A one-dimensional mixture of four Bose gases with contact repulsion

Spinless particles fill an infinite line, with ħ = 1, total density 1 and pair potentials λc δ(x − x′). We bound the ground-state energy per particle, E, at λ = 0.05, 0.1, 0.5 and 5.

Species | Density | Mass | c with A | c with B | c with C | c with D
A (boson) | 0.1 | 1 | 2 | 2 | 0 | 0
B (boson) | 0.2 | 1 | 2 | 4 | 2 | 4
C (boson) | 0.1 | 1.25 | 0 | 2 | 8 | 4
D (boson) | 0.6 | 0.5 | 0 | 4 | 4 | 6

Bounds on E and e(γ) are rounded outwards (lower ones down, upper ones up). Gaps come from the printed numbers.

A Lieb–Liniger gas of density n, inverse mass μ and coupling g has the energy density μn³e(γ)/2, with γ = g/(μn). Here e rises from γ at weak coupling to π²/3, and is enclosed from its integral equation, at the unrounded γ. The lowest state of any symmetry is bosonic, so this is a lower bound for any set of species that share μ and g. Split H into such pieces, where the μ's of those that hold a species add to at most its 1/mass, and the g's of those that hold a pair to at most its λc. The pieces' energies add to a lower bound.

λ | Piece | n | μ | g | γ | e(γ) ≥ | Energy
0.05 | BCD | 0.9 | 0.4 | 0.1 | 0.278 | 0.2206 | 0.03216
0.05 | BD | 0.8 | 0.599 | 0.1 | 0.209 | 0.1710 | 0.02622
0.05 | CD | 0.7 | 0.399 | 0.094 | 0.337 | 0.2609 | 0.01785
0.05 | A | 0.1 | 1 | 0.1 | 1.00 | 0.6391 | 0.00032
0.05 | C | 0.1 | 0.001 | 0.206 | 2060 | 3.283 | 2×10⁻⁶
0.05 | D | 0.6 | 0.602 | 0.006 | 0.0166 | 0.01572 | 0.00102
So E ≥ 0.0775. Unused coupling: AB 0.1, CD 0.006.
0.1 | BCD | 0.9 | 0.4 | 0.2 | 0.556 | 0.3995 | 0.05825
0.1 | BD | 0.8 | 0.596 | 0.2 | 0.419 | 0.3154 | 0.04812
0.1 | CD | 0.7 | 0.396 | 0.16 | 0.577 | 0.4124 | 0.02801
0.1 | A | 0.1 | 1 | 0.2 | 2.00 | 1.050 | 0.00053
0.1 | C | 0.1 | 0.004 | 0.44 | 1100 | 3.277 | 0.00001
0.1 | D | 0.6 | 0.608 | 0.04 | 0.110 | 0.09501 | 0.00624
So E ≥ 0.1411. Unused coupling: AB 0.2, CD 0.04.
0.5 | BCD | 0.9 | 0.48 | 1 | 2.31 | 1.154 | 0.2019
0.5 | BD | 0.8 | 0.52 | 1 | 2.40 | 1.182 | 0.1573
0.5 | CD | 0.7 | 0.32 | 0.49 | 2.19 | 1.113 | 0.0611
0.5 | A | 0.1 | 1 | 1 | 10.0 | 2.310 | 0.0012
0.5 | D | 0.6 | 0.68 | 0.51 | 1.25 | 0.7557 | 0.0555
So E ≥ 0.477. Unused coupling: AB 1, CC 2.51, CD 0.51.
5 | BCD | 0.9 | 0.61 | 10 | 18.2 | 2.677 | 0.5952
5 | BD | 0.8 | 0.389 | 8 | 25.7 | 2.834 | 0.2822
5 | CD | 0.7 | 0.189 | 3 | 22.7 | 2.781 | 0.0901
5 | A | 0.1 | 1 | 10 | 100 | 3.162 | 0.0016
5 | B | 0.2 | 0.001 | 2 | 10000 | 3.288 | 0.00001
5 | C | 0.1 | 0.001 | 27 | 270000 | 3.288 | 2×10⁻⁶
5 | D | 0.6 | 0.812 | 9 | 18.5 | 2.684 | 0.2354
So E ≥ 1.204. Unused coupling: AB 10, BD 2, CD 7.

From above, a group of species shares one Lieb–Liniger wavefunction, with μ averaged over its particles and g over its pairs. Groups that overlap are independent, and add the mean field λc n n′ for each two of their species. Separate domains divide the line; n is then the density inside one, and its energy is weighted by its share.

λ | Group | Domain (share) | n | μ | g | γ | e(γ) ≤ | Energy
0.05 | A | 1 (1) | 0.1 | 1 | 0.1 | 1.00 | 0.6393 | 0.00032
0.05 | BCD | 1 (1) | 0.9 | 74/45 | 98/405 | 0.163 | 0.1372 | 0.08224
Mean field adds 0.00200, so E ≤ 0.0846.
0.1 | A | 1 (1) | 0.1 | 1 | 0.2 | 2.00 | 1.0504 | 0.00053
0.1 | BCD | 1 (1) | 0.9 | 74/45 | 196/405 | 0.327 | 0.25454 | 0.15257
Mean field adds 0.00400, so E ≤ 0.1571.
0.5 | A | 1 (0.73) | 10/73 | 1 | 1 | 7.30 | 2.076 | 0.0019
0.5 | D | 1 (0.73) | 60/73 | 2 | 3 | 1.83 | 0.9879 | 0.4004
0.5 | B | 2 (0.27) | 20/27 | 1 | 2 | 2.70 | 1.271 | 0.0697
0.5 | C | 2 (0.27) | 10/27 | 0.8 | 4 | 13.5 | 2.510 | 0.0138
Mean field adds 0.0741, so E ≤ 0.560.
5 | A | 1 (0.72) | 5/36 | 1 | 10 | 72.0 | 3.115 | 0.0030
5 | D | 1 (0.72) | 5/6 | 2 | 30 | 18.0 | 2.672 | 1.1133
5 | BC | 2 (0.28) | 15/14 | 14/15 | 160/9 | 17.8 | 2.666 | 0.4285
So E ≤ 1.545.

Method | λ = 0.05 | λ = 0.1 | λ = 0.5 | λ = 5
E ≥, pieces of one species (0.09 s per λ) | 0.0469 | 0.0847 | 0.273 | 0.625
E ≥, pieces of up to two species (0.08 s) | 0.0721 | 0.1319 | 0.447 | 1.135
E ≥, pieces of up to three species (0.09 s) | 0.0775 | 0.1411 | 0.477 | 1.204
E ≥, pieces of up to four species (0.08 s) | 0.0775 | 0.1411 | 0.477 | 1.204
E ≤, all independent | 0.0870 | 0.1648 | 0.674 | 4.626
E ≤, one group | 0.0862 | 0.1613 | 0.605 | 1.954
E ≤, all apart | 0.1088 | 0.2006 | 0.707 | 1.985
E ≤, best grouping | 0.0846 | 0.1571 | 0.560 | 1.545
best gap/upper bound | 8.4% | 10% | 15% | 22%